How much charge puts ClNa²⁷⁺'s 4fφ level at −200/9?

An electron in ℝ³ has H = −½Δ − λ(17/r_A + 11/r_B) in atomic units, with A and B fixed 0.15 apart. 4fφ is the lowest level with axial angular momentum 3. We enclose the coupling λ at which its energy is −200/9.

Bounds are rounded outwards (lower ones down, upper ones up), and the denominator ⟨P·WP⟩ is rounded down. Gaps come from the printed bounds.

Put ξ = (r_A+r_B)/0.15, η = (r_B−r_A)/0.15 and ψ = (x+iy)³e^(−0.5ξ)P(ξ,η), with AB along z. Times 2r_Ar_B, the equation becomes LP = λWP, with W = 4.2ξ + 0.9η ≥ 3.3 and
LP = −(ξ²−1)(P_ξξ − P_ξ) − 8ξ(P_ξ − 0.5P) − (1−η²)(P_ηη − 0.25P) + 8ηP_η.
L is symmetric for the weight [(ξ²−1)(1−η²)]³e^(−ξ), under which ξ and η are independent, with ⟨ξ⟩ = 266/37, ⟨ξ²⟩ = 2165/37, ⟨ξ³⟩ = 19714/37, ⟨ξ⁴⟩ = 198773/37, ⟨η²⟩ = 1/9, ⟨η⁴⟩ = 1/33 and ⟨η⁶⟩ = 5/429.

λ is the lowest eigenvalue of this problem, and Temple's bound needs a floor ρ under the second. The values of 1/λ are the eigenvalues of the attraction relative to −½Δ + 200/9. For one charge Z they are (3/20)Z times 1/4 (once), 1/5, 1/6, …, from hydrogen's levels at m = 3. By Weyl's inequality, the sum's second is at most A's second plus B's first. So 1/λ₂ ≤ (51/20)(1/5) + (33/20)(1/4), and ρ = 400/369 will do. Adding the two top ones already gives λ ≥ 20/21.

L acts as
L(1) = 0.25 + 4ξ − 0.25η²,
L(η) = 8.25η + 4ξη − 0.25η³,
L(ξ) = −1 − 7.75ξ + 5ξ² − 0.25ξη²,
so P = 200 + ξ + 20η has LP = 49 + 792.25ξ + 165η + 5ξ² + 80ξη − 50η² − 0.25ξη² − 5η³ and WP = 840ξ + 180η + 4.2ξ² + 84.9ξη + 18η².
Then ⟨P·LP⟩/⟨P·WP⟩ ≈ 1.2572633×10⁶/1310495.0, the mean, is between 0.95938 and 0.959381, so λ ≤ 0.959381. The residual f = LP − 0.96WP is
49 − 14.15ξ − 7.8η + 0.968ξ² − 1.504ξη − 67.28η² − 0.25ξη² − 5η³.
Averaged over η, f² is about 1815.0 − 1173.8ξ + 281.65ξ² − 27.448ξ³ + 0.93702ξ⁴, and its exact coefficients give ⟨f²⟩ ≤ 267. The variance is at most ⟨f²/W⟩/⟨P·WP⟩, and W ≥ 3.3 puts that under 267/(3.3×1310495.0) ≤ 6.18×10⁻⁵. Temple's bound, mean − variance/(ρ − mean), is λ ≥ 0.95938 − 6.18×10⁻⁵/(400/369 − 0.959381) ≥ 0.95888.

Goerisch's device recovers what W ≥ 3.3 wastes: for any polynomial w, ⟨f²/W⟩ ≤ 2⟨fw⟩ − ⟨Ww²⟩ + ⟨(f−Ww)²⟩/3.3. From 81.0 at w = 0, the best w of degrees (0,1) in ξ and η gives 67.2 (λ ≥ 0.958968), (1,2) gives 18.9 (λ ≥ 0.959264), (1,4) gives 18.9 (λ ≥ 0.959264), (2,6) gives 10.9 (λ ≥ 0.959313) and (4,8) gives 8.33 (λ ≥ 0.959328).

At w = 0, dropping any term but the 200 from 200 + ξ + 20η leaves [0.9527, 0.9598] without 20η and [0.95860, 0.95940] without ξ.

Lehmann's method maximizes Temple's bound over all P of given degrees in ξ and η, still with ρ = 400/369. The small w has the same degrees as P, and the large w, which the gap refers to, one more in ξ and two more in η. Each row raises whichever degree turns out to help more.
degrees | λ ≥ (small w) | λ ≥ (large w) | λ ≤ | gap/λ | time
(0,0) | 0.9525 | 0.9586 | 0.9598 | 0.13% | 2 ms
(0,1) | 0.95881 | 0.95924 | 0.95940 | 0.017% | 3 ms
(1,1) | 0.959136 | 0.959322 | 0.959374 | 0.0054% | 7 ms
(2,1) | 0.959191 | 0.959341 | 0.959371 | 0.0031% | 10 ms
(2,2) | 0.9593472 | 0.9593586 | 0.9593671 | 0.00089% | 20 ms
(3,2) | 0.9593602 | 0.9593638 | 0.9593668 | 0.00031% | 40 ms
(4,2) | 0.9593640 | 0.9593654 | 0.9593667 | 0.00014% | 60 ms
(5,2) | 0.95936529 | 0.95936610 | 0.95936661 | 5.3×10⁻⁵% | 90 ms

By scaling, charges 17 and 11 at the distance 0.15λ have the energy (−200/9)/λ². By the virial theorem, distance times energy falls as they part, so ClNa²⁷⁺ at 0.15 has 4fφ below (−200/9)/0.959367 ≤ −23.16.